A one-dimensional cluster A₃BC with contact forces

The real line holds three bosons A of mass 1, one particle B of mass 4 and one particle C of mass 1. H = Σpᵢ²/2mᵢ + Σgᵢⱼδ(xᵢ − xⱼ) over ten pairs (ħ = 1), where g(AA) = 0, g(AB) = −1, g(AC) = −2 and g(BC) = 2. Is A₃BC stable, and where is the bottom E of its spectrum?

Decimal bounds, including those on the margin of stability, are rounded outwards (lower ones down, upper ones up). Percentages come from the printed bounds.

A pair of reduced mass μ has the cusp exp(−κ|x|), with κ = −μg: κ(AA) = 0 × 1/2 = 0, κ(AB) = 1 × 4/5 = 4/5, κ(AC) = 2 × 1/2 = 1 and κ(BC) = −2 × 4/5 = −8/5. So AB is bound at −½ × 4/5 × 1 = −2/5 and AC is bound at −½ × 1 × 2 = −1.

Hall–Post: the internal kinetic energy is the sum of the pairs' relative ones with weights (mᵢ + mⱼ)/8, and each weight divides that pair's energy. Dropping the BC repulsion leaves E ≥ −3 × (2/5)/(5/8) − 3 × 1/(1/4) = −348/25 = −13.9200.

Barta: E is at least the least Hψ/ψ of any positive ψ. The product ψ of the ten cusps cancels every δ, and decays in each gap at the rate a = Σκ of the pairs spanning it. With vᵢ = −∂ᵢ ln ψ/mᵢ, the ten orderings up to reflection have
ordering | a | v | Hψ/ψ = −Σ½mv² | probability
AAABC | 9/5, 18/5, 27/5, 7/5 | −9/5, −9/5, −9/5, 1, 7/5 | −196/25 | 1/118
AAACB | 9/5, 18/5, 27/5, 4/5 | −9/5, −9/5, −9/5, 23/5, 1/5 | −388/25 | 7/472
AABAC | 9/5, 18/5, 6/5, 7/5 | −9/5, −9/5, 3/5, −1/5, 7/5 | −124/25 | 9/236
AABCA | 9/5, 18/5, 6/5, 9/5 | −9/5, −9/5, 3/5, −3/5, 9/5 | −144/25 | 7/236
AACAB | 9/5, 18/5, 1, 4/5 | −9/5, −9/5, 13/5, 1/5, 1/5 | −168/25 | 189/2360
AACBA | 9/5, 18/5, 1, 9/5 | −9/5, −9/5, 13/5, −1/5, 9/5 | −208/25 | 21/590
ABAAC | 9/5, 1, 6/5, 7/5 | −9/5, 1/5, −1/5, −1/5, 7/5 | −68/25 | 81/590
ABACA | 9/5, 1, 6/5, 9/5 | −9/5, 1/5, −1/5, −3/5, 9/5 | −88/25 | 63/590
ACAAB | 9/5, 6/5, 1, 4/5 | −9/5, 3/5, 1/5, 1/5, 1/5 | −48/25 | 567/2360
BAAAC | 4/5, 1, 6/5, 7/5 | −1/5, −1/5, −1/5, −1/5, 7/5 | −28/25 | 729/2360
The least value, in AAACB, proves E ≥ −388/25 = −15.5200. The probabilities go as 1/Πa, and averaging gives E ≤ −899/295 ≤ −3.0474.

The v need not be a gradient. Squaring ∂ᵢ + mᵢvᵢ proves E ≥ −max Σ½mv² whenever the separation speeds of two neighbours, before and after their exchange, add up to at least −2g: 0 for AA, 2 for AB, 4 for AC and −4 for BC. The optimum rounds to this, with v reversed and negated in mirror images.
ordering | v | Σ½mv²
AAABC | −1.32, −1.32, −1.32, 1, 0 | 4.6136
AAACB | −0.87, −0.87, −0.87, 2.64, 0 | 4.62015
AABAC | −1.66, −1.66, 0.37, 0.05, 1.8 | 4.65065
AABCA | −1.54, −1.54, 0.7, −0.99, 1.26 | 4.63545
AACAB | −1.85, −1.85, 0.24, 0.73, 0.68 | 4.64255
AACBA | −1.04, −1.04, 1.93, −0.38, 1.67 | 4.6273
ABAAC | −1.77, −0.11, −0.14, −0.14, 2.46 | 4.63605
ABACA | −2.06, −0.1, −0.34, 0.69, 2.09 | 4.6217
ACAAB | −2.31, −1.33, 0.58, 0.58, 0.62 | 4.6577
BAAAC | −0.55, −0.21, −0.21, −0.21, 2.81 | 4.6192
In AACBA, for instance, AA has 2 × 0 = 0, AC has 2.97 + 1.03 = 4 with ACABA, CB has −2.31 − 1.69 = −4 with AABCA and BA has 2.05 − 0.05 = 2 with AACAB. Hence E ≥ −4.6577.

For an upper bound, let the rate in a gap depend freely on the two groups that it separates: a = 1.8 for A–A₂BC, 1.6 for B–A₃C, 2.2 for C–A₃B, 3.3 for A₂–ABC, 1.9 for AB–A₂C, 2.1 for AC–A₂B and 4.7 for BC–A₃.
ordering | probability, rounded to sum to 1 | v | Σ½mv² | contacts Σga
AAABC | 0.0311 | −1.8, −1.5, −1.4, 0.625, 2.2 | 6.926 | −4.7 + 4.4 = −0.3
AAACB | 0.0428 | −1.8, −1.5, −1.4, 3.1, 0.4 | 8.850 | −9.4 + 3.2 = −6.2
AABAC | 0.0697 | −1.8, −1.5, 0.3, −0.1, 2.2 | 5.350 | −3.3 − 2.1 − 4.4 = −9.8
AABCA | 0.0851 | −1.8, −1.5, 0.3, 0.3, 1.8 | 4.590 | −3.3 + 4.2 − 3.6 = −2.7
AACAB | 0.1059 | −1.8, −1.5, 1.4, 0.3, 0.4 | 4.090 | −6.6 − 3.8 − 1.6 = −12
AACBA | 0.0941 | −1.8, −1.5, 1.4, 0.025, 1.8 | 5.346 | −6.6 + 3.8 − 1.8 = −4.6
ABAAC | 0.1210 | −1.8, −0.025, −0.2, −0.1, 2.2 | 4.066 | −1.8 − 1.9 − 4.4 = −8.1
ABACA | 0.1479 | −1.8, −0.025, −0.2, 0.3, 1.8 | 3.306 | −1.8 − 1.9 − 4.2 − 3.6 = −11.5
ACAAB | 0.1663 | −1.8, −0.3, 0.2, 0.3, 0.4 | 2.050 | −3.6 − 4.2 − 1.6 = −9.4
BAAAC | 0.1361 | −0.4, −0.3, −0.2, −0.1, 2.2 | 2.810 | −1.6 − 4.4 = −6
The unrounded entries give E ≤ −3.9531, and sums of 3, 8 and 24 such functions, with identical particles told apart and then symmetrized, give −4.0002, −4.0812 and −4.1212 (4.3 s).

Against E ≤ −4.1212, relative gaps are 238% for Hall–Post, 277% for Barta and 12% for the unrounded v, whose bound is −4.6325 (30 ms). Dropping the BC repulsion lowers that to −5.686. Uncertified, the optimum's multipliers (and the trial state) give probability 0.102 (0.147) to ACAAB, 0.122 (0.145) to ABACA and 0.103 (0.123) to ABAAC, the trial state's three likeliest orderings, while ⟨δ⟩ is 0.68 (0.71) for AA, 0.90 (0.88) for AB, 1.11 (1.08) for AC and 0.05 (0.42) for BC.

The same bound on the fragments gives thresholds of at least −3.3750 for B + A₃C, at least −2.9196 for A + A₂BC, at least −2.5436 for AB + A₂C, at least −1.8082 for AC + A₂B, at least −1.3564 for A₂ + ABC, at least −1.2227 for C + A₃B and 0 for BC + A₃. So A₃BC is stable, by at least 0.7462, or about 18% of |E|.